Positive operators on three qubits: is (A + B)² ≥ A²?

X, Y, Z are Pauli matrices, and a string is a product of them. Show that A and B are nonnegative, and decide whether (A + B)² ≥ A², as it would be for numbers.
  (a) A = 5 + Z₁ − Y₁Y₂ − 3X₂X₃; B = 9 − 3X₁X₃ − 4X₁Z₃ − 4Y₁Y₃
  (b) A = 6 + 4Z₁ − 2Y₁Y₂ − X₂X₃; B = 6 + 4X₁X₃ + 3X₁Z₃ − Y₁Y₃
  (c) A = 8 + 4Z₁ + Y₁Y₂ − 2X₂X₃; B = 5 + 3X₁X₃ − 2X₁Z₃ + Y₁Y₃

Bounds are rounded outwards (lower ones down, upper ones up).

(a) A sum Σ aP of mutually anticommuting strings squares to Σ a², so it is at least −√(Σ a²). Splitting the terms into such groups,
  −Y₁Y₂ − 3X₂X₃ ≥ −√(1 + 9) = −√10
  Z₁ ≥ −1
and A ≥ 4 − √10 ≥ 0.83. Likewise
  −3X₁X₃ − 4X₁Z₃ ≥ −√(9 + 16) = −5
  −4Y₁Y₃ ≥ −4
and B ≥ 0. If A and B commuted, that would settle it. But AB − BA = −6iY₁X₃ − 8iY₁Z₃ + 8iX₁Y₃ − 6iZ₁Y₂X₃ − 8iZ₁Y₂Z₃ − 24iX₁X₂Y₃ + 24iY₁X₂Z₃.

Anticommuting pairs drop out of the symmetric product: AB + BA = 90 + 18Z₁ + 8Y₂Y₃ − 18Y₁Y₂ + 18X₁X₂ − 54X₂X₃ − 30X₁X₃ − 40X₁Z₃ − 40Y₁Y₃, and B² = 122 − 24Z₁Z₃ − 54X₁X₃ + 32Z₁X₃ − 72X₁Z₃ − 72Y₁Y₃. The question is whether M = (A + B)² − A² = AB + BA + B² = 212 + 2H is nonnegative, where H = 9Z₁ + 4Y₂Y₃ − 9Y₁Y₂ + 9X₁X₂ − 27X₂X₃ − 42X₁X₃ − 56X₁Z₃ − 56Y₁Y₃ − 12Z₁Z₃ + 16Z₁X₃.

Take these blocks side by side (unnormalized, with Z = 1 on ↑):
  2|↑↑⟩ + 4|↑↓⟩ + 5|↓↑⟩ − 3|↓↓⟩ on sites 1 and 3, with ⟨X₁⟩ = −2/27, ⟨Y₁⟩ = ⟨Y₃⟩ = 0, ⟨Z₁⟩ = ⟨X₃⟩ = −7/27, ⟨X₁X₃⟩ = 14/27, ⟨X₁Z₃⟩ = 22/27, ⟨Y₁Y₃⟩ = 26/27, ⟨Z₁X₃⟩ = 23/27, ⟨Z₁Z₃⟩ = −14/27
  |↑⟩ − |↓⟩ on site 2, with ⟨X₂⟩ = −1, ⟨Y₂⟩ = 0
A term's mean is the product of its parts' means in the blocks. This gives ⟨H⟩ = 9·(−7/27) + 9·(−2/27)·(−1) − 27·(−1)·(−7/27) − 42·(14/27) − 56·(22/27) − 56·(26/27) − 12·(−14/27) + 16·(23/27) = −2974/27 ≤ −110.1481. Then ⟨M⟩ = 212 + 2·(−2974/27) = −224/27 ≤ −8.2962, so the inequality is false. M's least eigenvalue (uncertified) is about −9.200.

(b) Grouping the terms,
  4Z₁ − 2Y₁Y₂ ≥ −√(16 + 4) = −2√5
  −X₂X₃ ≥ −1
and A ≥ 5 − 2√5 ≥ 0.52. Likewise
  4X₁X₃ + 3X₁Z₃ ≥ −√(16 + 9) = −5
  −Y₁Y₃ ≥ −1
and B ≥ 0. But AB − BA = 32iY₁X₃ + 24iY₁Z₃ + 8iX₁Y₃ + 16iZ₁Y₂X₃ + 12iZ₁Y₂Z₃ + 6iX₁X₂Y₃ + 2iY₁X₂Z₃.

Now AB + BA = 72 + 48Z₁ + 4Y₂Y₃ − 24Y₁Y₂ − 8X₁X₂ − 12X₂X₃ + 48X₁X₃ + 36X₁Z₃ − 12Y₁Y₃, and B² = 62 + 8Z₁Z₃ + 48X₁X₃ − 6Z₁X₃ + 36X₁Z₃ − 12Y₁Y₃. The question is whether M = AB + BA + B² = 134 + 2H is nonnegative, where H = 24Z₁ + 2Y₂Y₃ − 12Y₁Y₂ − 4X₁X₂ − 6X₂X₃ + 48X₁X₃ + 36X₁Z₃ − 12Y₁Y₃ + 4Z₁Z₃ − 3Z₁X₃.

Take the state:
  5|↑↑↑⟩ − |↑↑↓⟩ + 4|↑↓↑⟩ − 2|↑↓↓⟩ − 2|↓↑↑⟩ − 7|↓↑↓⟩ − 3|↓↓↑⟩ − 6|↓↓↓⟩ on sites 1, 2 and 3, with ⟨Z₁⟩ = −13/36, ⟨X₁X₂⟩ = −1/24, ⟨X₁X₃⟩ = −17/24, ⟨X₁Z₃⟩ = −41/72, ⟨Y₁Y₂⟩ = ⟨Y₂Y₃⟩ = 5/24, ⟨Y₁Y₃⟩ = 67/72, ⟨Z₁X₃⟩ = −5/8, ⟨Z₁Z₃⟩ = 3/4, ⟨X₂X₃⟩ = 19/72
This gives ⟨H⟩ = 24·(−13/36) + 2·(5/24) − 12·(5/24) − 4·(−1/24) − 6·(19/72) + 48·(−17/24) + 36·(−41/72) − 12·(67/72) + 4·(3/4) − 3·(−5/8) = −1751/24 ≤ −72.9583. Then ⟨M⟩ = 134 + 2·(−1751/24) = −143/12 ≤ −11.9166, so the inequality is false. M's least eigenvalue is about −12.113.

(c) Grouping the terms,
  4Z₁ + Y₁Y₂ ≥ −√(16 + 1) = −√17
  −2X₂X₃ ≥ −2
and A ≥ 6 − √17 ≥ 1.87. Likewise
  3X₁X₃ − 2X₁Z₃ ≥ −√(9 + 4) = −√13
  Y₁Y₃ ≥ −1
and B ≥ 4 − √13 ≥ 0.39. But AB − BA = 24iY₁X₃ − 16iY₁Z₃ − 8iX₁Y₃ − 6iZ₁Y₂X₃ + 4iZ₁Y₂Z₃ − 8iX₁X₂Y₃ − 4iY₁X₂Z₃.

Now AB + BA = 80 + 40Z₁ + 2Y₂Y₃ + 10Y₁Y₂ − 12X₁X₂ − 20X₂X₃ + 48X₁X₃ − 32X₁Z₃ + 16Y₁Y₃, and B² = 39 − 6Z₁Z₃ + 30X₁X₃ − 4Z₁X₃ − 20X₁Z₃ + 10Y₁Y₃. The question is whether M = AB + BA + B² = 119 + 2H is nonnegative, where H = 20Z₁ + Y₂Y₃ + 5Y₁Y₂ − 6X₁X₂ − 10X₂X₃ + 39X₁X₃ − 26X₁Z₃ + 13Y₁Y₃ − 3Z₁Z₃ − 2Z₁X₃.

Take these blocks side by side:
  |↑↑⟩ − 5|↑↓⟩ + 7|↓↑⟩ + 3|↓↓⟩ on sites 1 and 3, with ⟨X₁⟩ = −4/21, ⟨Y₁⟩ = ⟨Y₃⟩ = 0, ⟨Z₁⟩ = −8/21, ⟨X₃⟩ = 8/21, ⟨X₁X₃⟩ = ⟨Z₁Z₃⟩ = −16/21, ⟨X₁Z₃⟩ = 11/21, ⟨Y₁Y₃⟩ = −19/21, ⟨Z₁X₃⟩ = −13/21
  |↑⟩ + |↓⟩ on site 2, with ⟨X₂⟩ = 1, ⟨Y₂⟩ = 0
This gives ⟨H⟩ = 20·(−8/21) − 6·(−4/21) − 10·(8/21) + 39·(−16/21) − 26·(11/21) + 13·(−19/21) − 3·(−16/21) − 2·(−13/21) = −433/7 ≤ −61.8571. Then ⟨M⟩ = 119 + 2·(−433/7) = −33/7 ≤ −4.7142, so the inequality is false. M's least eigenvalue is about −5.177.